Effective mass along ∇x from the ground state's density, in a simple cubic lattice with space group P4̄3m

In the infinite continuum, H = −∇² + (∇²√ρ)/√ρ has ground state √ρ, where

ρ = 1 + 0.15 C₁ − 0.06 C₂ − 0.3 C₃
C₁ = cos x + cos y + cos z
C₂ = cos(x + y) + cos(x − y) + cyclic
C₃ = sin x sin y sin z

For small k along ∇x the lowest band is φ|k|². Bound φ = m/m*, which is also a mean-field condensate's superfluid fraction at this density. “+ cyclic” adds the two images, under x → y → z → x, of all the terms before it in its sum.

Bounds are rounded outwards (lower ones down, upper ones up). Percentages come from the printed numbers.

For periodic u, the state √ρ exp(iκ(x + u)) has energy κ²J, where J = ⟨ρ|∇(x + u)|²⟩ is a mean over the cell. The best u is exact to order κ², so φ = min J. Subdividing the cell proves 0.18 ≤ ρ ≤ 1.37, so φ ≥ 0.18. By Cauchy–Schwarz, any conserved current also gives a lower bound. A uniform one gives φ ≥ 1/⟨1/ρ⟩ ≥ 0.91, and straight streamlines (Leggett) the mean of each line's harmonic mean, φ ≥ 0.96. At fixed x, ρ averages to 1 + 0.15 cos x, so the best u(x) gives the harmonic mean of that, φ ≤ 0.989.

Any u has a residual r = ∇·ρ∇(x + u), and correcting it would lower J by exactly ⟨r (−∇·ρ∇)⁻¹ r⟩. Replacing ρ there by its extremes puts the minimum between J − R/0.18 and J − R/1.37, where R = ⟨r (−∇²)⁻¹ r⟩. These 17 waves are needed, with −∇²f = tf:

wave | t | mean square
f₁ = sin x | 1 | 1/2
f₂ = sin x cos y + sin x cos z | 2 | 1/2
f₃ = cos x sin y sin z | 3 | 1/8
f₄ = sin y sin z | 2 | 1/4
f₅ = sin x cos y cos z | 3 | 1/8
f₆ = sin 2x | 4 | 1/2
f₇ = sin 2x cos y + sin 2x cos z | 5 | 1/2
f₈ = sin x cos 2y + sin x cos 2z | 5 | 1/2
f₉ = sin 2y sin z + sin y sin 2z | 5 | 1/2
f₁₀ = cos 2x sin y sin z | 6 | 1/8
f₁₁ = sin 2x cos y cos z | 6 | 1/8
f₁₂ = cos x sin 2y sin z + cos x sin y sin 2z | 6 | 1/4
f₁₃ = sin x cos 2y cos z + sin x cos y cos 2z | 6 | 1/4
f₁₄ = sin 2x cos 2y + sin 2x cos 2z | 8 | 1/2
f₁₅ = cos 2x sin 2y sin z + cos 2x sin y sin 2z | 9 | 1/4
f₁₆ = cos x sin 2y sin 2z | 9 | 1/8
f₁₇ = sin 2x cos 2y cos 2z | 12 | 1/8

∇x·∇C₁ = −f₁, ∇x·∇C₂ = −2 f₂ and ∇x·∇C₃ = f₃. So u = 0 has r = −0.15 f₁ + 0.12 f₂ − 0.3 f₃ and R = 0.15²×(1/2)/1 + 0.12²×(1/2)/2 + 0.3²×(1/8)/3 ≈ 0.01860, giving 0.896 ≤ φ ≤ 0.987, which gains nothing from below. Next vary u in f₁, f₂ and f₃.

−∇·(C₁∇f₁) = f₂ + f₆
−∇·(C₂∇f₁) = 2 f₅ + 2 f₇
−∇·(C₃∇f₁) = −f₁₀
−∇·(C₁∇f₂) = f₁ + 4 f₅ + (3/2) f₇ + (3/2) f₈
−∇·(C₂∇f₂) = f₂ + 2 f₆ + 6 f₁₁ + 3 f₁₃ + 2 f₁₄
−∇·(C₃∇f₂) = (1/2) f₉ − f₁₅
−∇·(C₁∇f₃) = f₄ + 2 f₁₀ + 2 f₁₂
−∇·(C₂∇f₃) = (3/2) f₉ + (5/2) f₁₅ + (5/2) f₁₆
−∇·(C₃∇f₃) = (1/4) f₆ − (1/2) f₁₄ + (3/4) f₁₇

With coefficients c₁, c₂ and c₃, J = 1 + 0.15 c₁ − 0.12 c₂ + 0.075 c₃ + 0.5 c₁² + 0.15 c₁c₂ + 0.97 c₂² + 0.375 c₃². Near its minimum, u = −0.16 f₁ + 0.07 f₂ − 0.1 f₃ has J ≈ 0.97972 and
r = −0.0005 f₁ + 0.0082 f₂ + 0.015 f₄ − 0.0612 f₅ + 0.0249 f₆ − 0.03495 f₇ − 0.01575 f₈ + 0.0015 f₉ + 0.078 f₁₀ + 0.0252 f₁₁ + 0.03 f₁₂ + 0.0126 f₁₃ + 0.0234 f₁₄ − 0.036 f₁₅ − 0.015 f₁₆ − 0.0225 f₁₇.
Then R ≈ 0.000689 (its largest parts being 23% from f₅, 18% from f₁₀ and 18% from f₇), so 0.9758 ≤ φ ≤ 0.9793. The best u has the symmetry of ∇x·∇ρ, and all such waves up to a cutoff give:

symmetrized waves in u | J ≤ | φ ≥ | φ ≤ | width/(1 − φ) | time
5 with t ≤ 3 | 0.9796 | 0.9763 | 0.9791 | 13% | 0.6 ms
13 with t ≤ 6 | 0.97892 | 0.97794 | 0.97879 | 4.0% | 0.4 ms
29 with t ≤ 12 | 0.97872 | 0.97858 | 0.97871 | 0.61% | 0.7 ms
65 with t ≤ 21 | 0.9786858 | 0.9786756 | 0.9786844 | 0.041% | 1 ms
148 with t ≤ 38 | 0.97868298 | 0.97868254 | 0.97868292 | 0.0018% | 6 ms

So 1.02178139 ≤ m*/m ≤ 1.02178180. Second order in ρ − 1 gives 1 − 0.01860, which is provably too high, by about 13% of 1 − φ.

Changing the modulation gives:

ρ | second order | certified φ
1 + 0.075 C₁ − 0.03 C₂ − 0.15 C₃ | 0.9954 | [0.9951, 0.9952]
1 − 0.075 C₁ + 0.03 C₂ + 0.15 C₃ | 0.9954 | [0.9954, 0.9955]
1 − 0.06 C₂ − 0.3 C₃ | 0.9927 | [0.9924, 0.9925]
1 + 0.15 C₁ − 0.3 C₃ | 0.9850 | [0.9846, 0.9847]
1 + 0.15 C₁ − 0.06 C₂ | 0.9852 | [0.9827, 0.9828]